Is there a bond in the 7hσ state of BHe⁶⁺?

An electron in ℝ³ has H = −½Δ − 5/r_A − 2/r_B in atomic units, with A and B fixed R apart. In ξ = (r_A+r_B)/R and η = (r_B−r_A)/R, the level that becomes 7h in the united atom, 7hσ, has axial angular momentum m = 0, one node in ξ and 5 nodes in η. With its energy E(R), does W = E + 10/R have a well, or dip under its limit at infinite R?

Bounds are rounded outwards (lower ones down, upper ones up), with distances after "good to" rounded up. The percentage and the limit on t come from the printed numbers, and are rounded down.

The levels 2sσ, 3pσ, … differ only in η nodes and never cross. At large R the first 5 go to A's n = 2 to 5 and B's n = 2, so 7hσ ends at −25/72 on A, with n = 6 and parabolic numbers n₁ = 1, n₂ = 4. There W ≈ −25/72 + 8/R − 54/(5R²) − 684/(25R³) (uncertified), which repels at long range through the charges 2 and 4 of the fragments.

With E = −2p²/R², 2r_Ar_B(H−E) is the sum of X = −∂(ξ²−1)∂ + p²(ξ²−1) − 7Rξ on ξ > 1 and Y = −∂(1−η²)∂ + p²(1−η²) − 3Rη on |η| < 1. X's second eigenvalue α and Y's sixth β grow with p and cancel at the level, so 7hσ lies above a trial energy exactly when α + β > 0 there. On Laguerre and Legendre series, X and Y are diagonal plus a sum of squares. Dropping the squares beyond a cut gives exact floors under α and β, and zeroing the coefficients beyond it gives ceilings. At R = 13, cuts at N Laguerre and L Legendre terms give:
N | L | W ≥ | W ≤ | above −25/72?
3 | 7 | −0.111 | 0.226 | yes
3 | 9 | 0.041 | 0.176 | yes
3 | 11 | 0.139 | 0.163 | yes
4 | 13 | 0.157 | 0.159 | yes

By the virial theorem the product RE falls as R grows, with slope −⟨−½Δ⟩. So a floor under E at R keeps W ≥ −25/72 inwards as far as (RE + 10)/(−25/72). From R = 100:
E(100) ≥ −0.369, so RW ≥ 100×(−0.369) + 10 = −26.9, good to 78.
E(78) ≥ −0.375, so RW ≥ 78×(−0.375) + 10 = −19.25, good to 56.
E(56) ≥ −0.387, so RW ≥ 56×(−0.387) + 10 = −11.672, good to 34.
E(34) ≥ −0.417, so RW ≥ 34×(−0.417) + 10 = −4.178, good to 13.
E(13) ≥ −0.611, so RW ≥ 13×(−0.611) + 10 = 2.057, which isn't negative.
These 5 steps (40 ms) prove W ≥ −25/72 for all R ≤ 100. They exclude neither a well above −25/72 nor one beyond 100. The 8/R alone would allow steps of 8/(25/72) ≈ 23; the first is 22, and the shortest but the last 21.

At R = 13, E ≤ −0.6105 lies at least 0.263 under −25/72, which is at least 34.1% of the repulsion 10/13. Multiplying both charges by t and dividing R by t multiplies E by t² and the repulsion by t³, so 7hσ would dip under its limit for t < 0.341.